Stacking of close-packed layers, with J₁, J₂, J₃ and K

An infinite stack of close-packed layers has each layer in position A, B or C, unlike the one below. Let σᵢ = +1 if the step to layer i is A→B, B→C or C→A, and −1 otherwise. The energy is the sum over i of w = −J₁σᵢ₋₁σᵢ − J₂σᵢ₋₂σᵢ − J₃σᵢ₋₃σᵢ − Kσᵢ₋₃σᵢ₋₂σᵢ₋₁σᵢ. Bound the least energy per layer, E₀, over all sequences, for (J₁, J₂, J₃, K) = (7, −5, −5, −7), (−3, 9, 7, −6) and (2, −1, 1, −1).

Call a layer h if its two neighbours have the same position, and c otherwise. Then σ changes sign exactly at the h layers, so the letters fix every term. A sequence is a walk v → v′ on 4 states, the last two symbols, and w(x) is the cost of appending x. For any function u, u(v′) − u(v) telescopes, so E₀ ≥ min [w + u(v′) − u(v)] over all steps. Any cycle's mean cost is an upper bound, and the best u reaches the minimum mean cycle.

For (7, −5, −5, −7), no step is cheaper than appending c to hc, so E₀ ≥ −7 + 5 − 5 − 7 = −14.

v | w(c) | w(h)
cc | 10 | −10
ch | −10 | 10
hc | −14 | 14
hh | −14 | 14

Write the state as ab, with c = +1 and h = −1. A linear program finds the best polynomial u of each degree.
Karp's algorithm finds the cycle (cch) = 6H, which gives E₀ ≤ −34/3. Gaps are relative to the full range of the energy per layer, from the minimum to the maximum mean cycle, 76/3.
Degree 1, 2 coefficients: u = a + b gives E₀ ≥ −12, a gap of 2.6%.
Degree 2, 3 coefficients: u = (5a + 3b − ab)/3 gives E₀ ≥ −34/3. Then no excess Δ = w + u(v′) − u(v) + 34/3 is negative:

v | u | Δ(c) | Δ(h)
cc | 7/3 | 64/3 | 0
ch | 1 | 0 | 52/3
hc | −1/3 | 0 | 80/3
hh | −3 | 0 | 76/3

Δ vanishes along ch → hc → cc → ch, which repeats (cch), the polytype 6H with layers ABCACB, so E₀ = (J₂ + 3J₃ + K − J₁)/3 = −34/3. No other cycle ties. A cheapest fault, …(cch) hcch (cch)…, pays 52/3 on ch → hh. Now vary J₂ alone. As E₀ is concave, certificates at the crossings and limits (not shown) prove the whole table.

a ground state | E₀ | range
(ch) = 4H | 7 + J₂ | J₂ ≤ −25
(cch) = 6H | (J₂ − 29)/3 | −25 ≤ J₂ ≤ 8
(cchh) = 12R | −7 | 8 ≤ J₂ ≤ 12
(c) = 3C | 5 − J₂ | J₂ ≥ 12

For (−3, 9, 7, −6), no step is cheaper than appending h to ch, so E₀ ≥ −3 − 9 − 7 − 6 = −25.

v | w(c) | w(h)
cc | −7 | 7
ch | 25 | −25
hc | −5 | 5
hh | −1 | 1

Karp's algorithm finds the cycle (c) = 3C, which gives E₀ ≤ −7. Gaps are relative to the full range, 22.
Degree 1, 2 coefficients: u = −5a gives E₀ ≥ −15, a gap of 36%.
Degree 2, 3 coefficients: u = b + 4ab − 5a gives E₀ ≥ −7. Then no excess Δ = w + u(v′) − u(v) + 7 is negative:

v | u | Δ(c) | Δ(h)
cc | 0 | 0 | 4
ch | −10 | 44 | 0
hc | 2 | 0 | 0
hh | 8 | 0 | 8

Δ vanishes along cc → cc, which repeats (c), the polytype 3C with layers ABC, so E₀ = −J₁ − J₂ − J₃ − K = −7. The only other such cycle, (chh) = 9R, shares no state with it, so there is no residual entropy. Now vary K alone.

a ground state | E₀ | range
(cchh) = 12R | K | K ≤ −15/2
(chh) = 9R | (K − 15)/3 | −15/2 ≤ K ≤ −6
(c) = 3C | −13 − K | K ≥ −6

For (2, −1, 1, −1), no step is cheaper than appending c to hh, so E₀ ≥ −2 − 1 − 1 − 1 = −5.

v | w(c) | w(h)
cc | −1 | 1
ch | −1 | 1
hc | −1 | 1
hh | −5 | 5

Karp's algorithm finds the cycle (c) = 3C, which gives E₀ ≤ −1. Gaps are relative to the full range, 6.
Degree 1, 2 coefficients: u = 3b/2 gives E₀ ≥ −2, a gap of 17%.
Degree 2, 3 coefficients: u = (a + 3b − ab)/2 gives E₀ ≥ −1. Then no excess Δ = w + u(v′) − u(v) + 1 is negative:

v | u | Δ(c) | Δ(h)
cc | 3/2 | 0 | 0
ch | −1/2 | 2 | 0
hc | 3/2 | 0 | 0
hh | −5/2 | 0 | 6

Δ vanishes along cc → cc, which repeats (c), the polytype 3C with layers ABC, so E₀ = −J₁ − J₂ − J₃ − K = −1. Other cycles, such as (chh) = 9R and (cchh) = 12R, have no excess either. In all, 6 steps on 4 states lie on such cycles. The largest eigenvalue of their adjacency matrix is the root 1.4656 of x³ − x² − 1, whose logarithm, 0.382, is the residual entropy per layer. Now vary J₃ alone.

a ground state | E₀ | range
(cch) = 6H | (3J₃ − 4)/3 | J₃ ≤ 1/3
(cchh) = 12R | −1 | 1/3 ≤ J₃ ≤ 1
(c) = 3C | −J₃ | J₃ ≥ 1